Stability against breakup of a biexciton with hole masses 2 and 1 and electron masses 5 and 2

Four point charges move in continuous three-dimensional space, with H = Σ pᵢ²/2mᵢ + Σᵢ<ⱼ qᵢqⱼ/rᵢⱼ and ħ = 1. Particles 1 to 4 have charges −1, +1, −1, +1 and masses 5, 2, 2, 1. E is the bottom of the spectrum, at zero total momentum. Labels such as 12 name groups of particles. Is there a bound state, and by how much?

All bounds are rounded outwards (lower ones down, upper ones up), with T and the required −V rounded up. Percentages come from the printed numbers and, except the first trial function's, are rounded down.

By the HVZ theorem the continuum starts at the lowest breakup into two fragments. A trial energy proves binding only against lower bounds on those. A fragment with no attraction counts as 0, and a pair with attraction −g/r and ν = 1/mᵢ + 1/mⱼ has −g²/(2ν). Triples are bounded below by a verified local energy (Barta) or by their pairs. Upper bounds come from Gaussians or from their own breakups. Rounded outwards:
12: g = 1, ν = 0.7, energy [−0.71429, −0.71428]
14: g = 1, ν = 1.2, energy [−0.41667, −0.41666]
23: g = 1, ν = 1, energy −0.5
34: g = 1, ν = 1.5, energy [−0.33334, −0.33333]
123: [−0.71578, −0.71428], not shown to be below its pair 12
124: [−0.71565, −0.71428], not shown to be below its pair 12
134: [−0.42161, −0.41783], at least 0.27% below its pair 14
234: [−0.50078, −0.50000], not shown to be below its pair 23

The breakups are:
fragments | their charges | energy
12 + 34 | 0, 0 | [−1.04763, −1.04761]
14 + 23 | 0, 0 | [−0.91667, −0.91666]
124 + 3 | +1, −1 | [−0.71565, −0.71428]
123 + 4 | −1, +1 | [−0.71578, −0.71428]
234 + 1 | +1, −1 | [−0.50078, −0.50000]
134 + 2 | −1, +1 | [−0.42161, −0.41783]
13 + 24 | −2, +2 | 0
The lowest is 12 + 34.

A first trial function is exp(−Σ aᵢⱼrᵢⱼ²), with a₁₂ = 0.58, a₁₄ = 0.0013, a₂₃ = 0.0019, a₃₄ = 0.12 and the rest zero. Its kinetic energy is (3/2)Σaν ≈ (3/2)(0.58 × 0.7 + 0.0013 × 1.2 + 0.0019 × 1 + 0.12 × 1.5) ≈ 0.884. Each ⟨1/r⟩ is √(8/(πΩ)), where Ω is the pair's resistance in a network of conductances aᵢⱼ: Ω₁₂ = 1.722, Ω₁₃ = 314.5, Ω₁₄ = 316.0, Ω₂₃ = 314.1, Ω₂₄ = 315.7, Ω₃₄ = 8.280. The potential energy is −1.216 + 0.08998 − 0.08977 − 0.09004 + 0.08981 − 0.5546 ≈ −1.771. The total, about −0.887, is 15% short of −1.04763.

Sums of such Gaussians, with every aᵢⱼ locally optimized as a random search adds terms, under a growing cap on their widths, give in ball arithmetic the upper bounds U. Margins are relative, and rounded down.
Gaussians | U | margin below −1.04763 | seconds
1 | −0.885 | −15.6% | 0.09
3 | −1.011 | −3.50% | 0.3
8 | −1.042 | −0.538% | 0.9
20 | −1.04654 | −0.105% | 2.0
60 | −1.04875 | 0.106% | 3.7
200 | −1.04958 | 0.186% | 13
With one Gaussian, this search didn't improve on the function above.

U first passes −1.04763 with 60 Gaussians. The system is bound, by at least 0.00195. A separate splitting of H into triples gives E ≥ −1.1636, so the binding energy is at most 0.116.

In the last trial state (⟨1/r⟩ is rounded so as to raise the energy, and ⟨r⟩ is uncertified):
pairs | qᵢqⱼ | ⟨1/r⟩ | ⟨r⟩ | ⟨r⟩ of the pair alone
12 | −1 | 1.3641 | 1.13 | 1.05
13 | +1 | 0.26921 | 6.60 | –
14 | −1 | 0.29505 | 6.68 | 1.80
23 | −1 | 0.31589 | 6.55 | 1.50
24 | +1 | 0.25691 | 6.79 | –
34 | −1 | 0.65014 | 2.30 | 2.25
Its potential energy is thus V ≤ −2.0990, and its kinetic energy is found to be T ≤ 0.98397/m₁ + 0.97887/m₂ + 0.25691/m₃ + 0.23492/m₄. For other masses the same state, best dilated, gives E ≤ −V²/(4T). That proves binding if it's below each breakup whose fragments don't have opposite charges, since a 1/r tail binds any that do. For example:
change | T | E ≤ | those breakups ≥ | verdict
m₁ × 0.8 | 1.0989 | −1.0023 | −1.0000 (12 + 34) | bound
m₁ × 1.25 | 1.0103 | −1.0902 | −1.0910 (12 + 34) | undecided
m₂ × 0.8 | 1.1720 | −0.9398 | −0.9394 (12 + 34) | bound
m₂ × 1.25 | 0.95172 | −1.1573 | −1.1667 (12 + 34) | undecided
m₃ × 0.8 | 1.0818 | −1.0181 | −1.0220 (12 + 34) | undecided
m₃ × 1.25 | 1.0240 | −1.0756 | −1.0715 (12 + 34) | bound
m₄ × 0.8 | 1.1084 | −0.9937 | −1.0000 (12 + 34) | undecided
m₄ × 1.25 | 1.0027 | −1.0984 | −1.0990 (12 + 34) | undecided
At the original masses it's enough that −V ≥ 2.0974 > √(4 × 1.0497 × 1.04763). The repulsions add up to at most 0.5262 and can only raise thresholds, so they could all be 0.30% stronger.

Suppose that only one level of the trial state's symmetry lay below ρ = −1.04763, which isn't proved. With the state's variance of 0.0430 and ρ − U ≥ 0.00195, Temple's inequality would give E ≥ −1.049588 − 0.0430/0.00195 ≥ −23.2, no better than −1.1636. A further calculation, which weights the residual by the inverse kinetic energy (Lehmann and Goerisch), would give −1.0957. Without the hypothesis, this shows only that some level lies between that value and ρ.